Glauber dynamics of the hard-core gas on the honeycomb lattice with a site on every edge

Every site of the honeycomb lattice with a site on every edge (each corner site has 3 neighbours; each edge site has 2 neighbours) has a particle (●) or none (○). A configuration's weight has a factor 0 per bond with both ends occupied, 1/3 per particle on corner sites and 3 per particle on edge sites. At rate 1 each site is redrawn given the rest. Bound the generator's least nonzero decay rate Δ, for all large periodic systems whose sides are multiples of 6 cells.

All bounds and ranges are rounded outwards (lower limits down, upper ones up). The percentage width comes from the printed bounds.

Dobrushin's bound. A one-site difference between two coupled copies heals at rate 1. It spreads to a neighbour no faster than its influence, the total variation by which it changes that neighbour's law. So Δ ≥ 1 − Σ influence. Throughout, outside neighbours are treated as independent, even if shared or adjacent, which only adds cases. A site's law, as one neighbour (the partner) changes, with one row for each value of its odds:
other neighbours | odds ●:○ without the partner | P(●) if the partner is ●, ○ | influence
corner site:
●● | 0:1 | 0, 0 | 0
○○ | 1:3 | 0, 1/4 | 1/4
edge site:
● | 0:1 | 0, 0 | 0
○ | 3:1 | 0, 3/4 | 3/4
Here weighting corner and edge sites 2:1 multiplies each term by the neighbour's weight over the site's, and 1 − max((3/2)·3/4, 4·1/4) is −1/8, so it fails.

Pairs. Minus the generator is a sum H of projectors hₓ = 1 − (conditional average over site x), which commute unless adjacent, so H² ≥ H + Σ{h,h′} over bonds. Also {h,h′} ≥ −c(th + h′/t) for any t > 0, with c the two sites' maximal correlation given the rest. The largest distinct values:
their odds without each other | joint weights | c²
1:3, 3:1 | [[0,1], [9,3]] | 9²/(1·12·9·4) = 3/16
So c ≤ 0.4331. Then weighting corner and edge sites 5:4 multiplies each term by the neighbour's weight over the site's, and 1 − max((12/5)·0.4331, (5/2)·0.4331) is about −0.083, so it fails.

Clusters. A semidefinite program shares the products in H² among the bonds and the connected sets of k sites, so that each set's Σb{h,h′} + Σah is ≥ 0 for every boundary. Then Δ ≥ 1 − Σa, summed over the sets that contain a site.
k | shapes | boundary cases | Δ ≥ (each a constant) | Δ ≥ (each a depends on the neighbours) | unknowns in the latter | seconds
2 | 1 | 3 | fails (≈ −0.061) | fails (≈ −0.061) | 2 | 0.01
3 | 2 | 11 | 0.249 | 0.249 | 10 | 0.02
4 | 2 | 15 | 0.391 | 0.391 | 16 | 0.04
5 | 3 | 25 | 0.489 | 0.489 | 31 | 0.08
Without the positive products of non-neighbours, k = 5 gives 0.0924.

Upper bound. Δ ≤ ⟨H²⟩/⟨H⟩ for any test function. Take Σεₓuₓ, with u = 1, 0 on ●, ○ and ε alternating in sign, of size 4:1 on corner and edge sites. With dₓ = hₓuₓ, the ratio is 1 + 2Σ_bonds Re(ε*ε′)⟨dd′⟩/Σ_sites |ε|²⟨d²⟩. Each average lies between its extremes over all boundary conditions of a surrounding patch:
patch | ⟨d²⟩ corner | ⟨d²⟩ edge | ⟨dd′⟩ | Δ ≤
5 sites (0.01 s) | 0.0038 to 0.0698 | 0.156 to 0.187 | 0.0026 to 0.0433 | 0.956
10 sites (0.01 s) | 0.00394 to 0.00722 | 0.181 to 0.186 | 0.00284 to 0.00438 | 0.828
14 sites (0.02 s) | 0.00406 to 0.00631 | 0.1845 to 0.1856 | 0.00293 to 0.00438 | 0.815
20 sites (0.5 s) | 0.00406 to 0.00417 | 0.1847 to 0.1855 | 0.00298 to 0.00383 | 0.793
Per cell, the last is 1 + (−48·0.00298)/(32·0.00417 + 3·0.1855). So 0.489 ≤ Δ ≤ 0.793, a width of 38% of the upper bound.